A particle in a convex quadrilateral

The vertices are A(0, 0), B(1, 0), C(2, 1) and D(0, 1). Bound the lowest eigenvalue λ of the continuum −∇² with hard walls.

Bounds are rounded outwards (lower ones down, upper ones up), and mean energies are rounded up. Gaps and errors come from the printed bounds.

Each side has a linear function d that vanishes on it, and a point's distance from it is d/|∇d|.

side | function | length | value at (1/2, 1/2) | length/distance
AB | d₁ = y | 1 | 1/2 | 2
BC | d₂ = y + 1 − x | √2 | 1 | 2
CD | d₃ = 1 − y | 2 | 1/2 | 4
DA | d₄ = x | 1 | 1/2 | 2

The area is S = 1.5, the perimeter P = 5.4142, and the last column adds up to Q = 10.000. As d₁ + d₃ = 1, the inradius is R ≤ 1/(1 + 1) ≤ 0.5000. With j = 2.4048255… the first zero of J₀, the classical inequalities for convex regions give:

name | inequality | bound
Hersch | λ ≥ (π/2R)² | 9.869
Makai | λ ≥ (πP/4S)² | 8.036
Faber–Krahn | λ ≥ πj²/S | 12.11
Pólya–Szegő | λ ≤ j²Q/2S | 19.28
Pólya | λ ≤ (πP/2S)² | 32.15

Next, |∇ψ|² = (1/10)(∂xψ + 3∂yψ)² + (1/10)(3∂xψ − ∂yψ)². The longest chords in these directions are (1/3)×(1, 3) (between B and (4/3, 1)) and (1/2)×(3, −1) (between D and (3/2, 1/2)). On a chord t×v, the squared derivative along v costs at least π²/t², so λ ≥ π²(9/10 + 2/5) ≥ 12.83.

Barta's bound is the infimum of −∇²φ/φ for a positive φ. With φ = d₁^0.6 d₂^0.5 d₃ d₄^0.8 that ratio is

0.24/d₁² + 0.5/d₂² + 0.16/d₄² − 0.6/(d₁d₂) + 1.2/(d₁d₃) + 1/(d₂d₃) + 0.8/(d₂d₄).

Exact Bernstein coefficients on 18 triangles show it to be at least 9.16. At (0.6, 0.5), where d = (0.5, 0.9, 0.5, 0.6), it is 9.192. This bound is below Faber–Krahn's.

Crouzeix–Raviart elements prove λ₂ ≥ 29.2, so Temple's bound is mean − variance/(29.2 − mean). The trial states are d₁d₂d₃d₄ times a polynomial. The mean energy and variance below belong to the polynomial that is best for Temple, and Rayleigh's upper bound has its own.

degree | terms | mean | variance | Temple | Rayleigh | gap/Rayleigh | time
0 | 1 | 18.59 | 267 | no bound | 18.59 | – | 7 ms
1 | 3 | 15.66 | 35.4 | 13.04 | 15.58 | 16% | 8 ms
2 | 6 | 15.501 | 27.03 | 13.52 | 15.38 | 12% | 10 ms
4 | 15 | 17.61 | 35.83 | 14.51 | 15.23 | 4.7% | 20 ms
6 | 28 | 19.70 | 46.6 | 14.79 | 15.21 | 2.8% | 30 ms
8 | 45 | 19.15 | 43.1 | 14.86 | 15.2005 | 2.2% | 40 ms

Lehmann–Goerisch with 316 quintic finite-element functions gives 15.19723 ≤ λ ≤ 15.19727. Measured from the latter, Temple's error at degree 8 is about 100 times Rayleigh's. At B, with 135.0°, ψ grows as r^1.33, but these polynomials as r².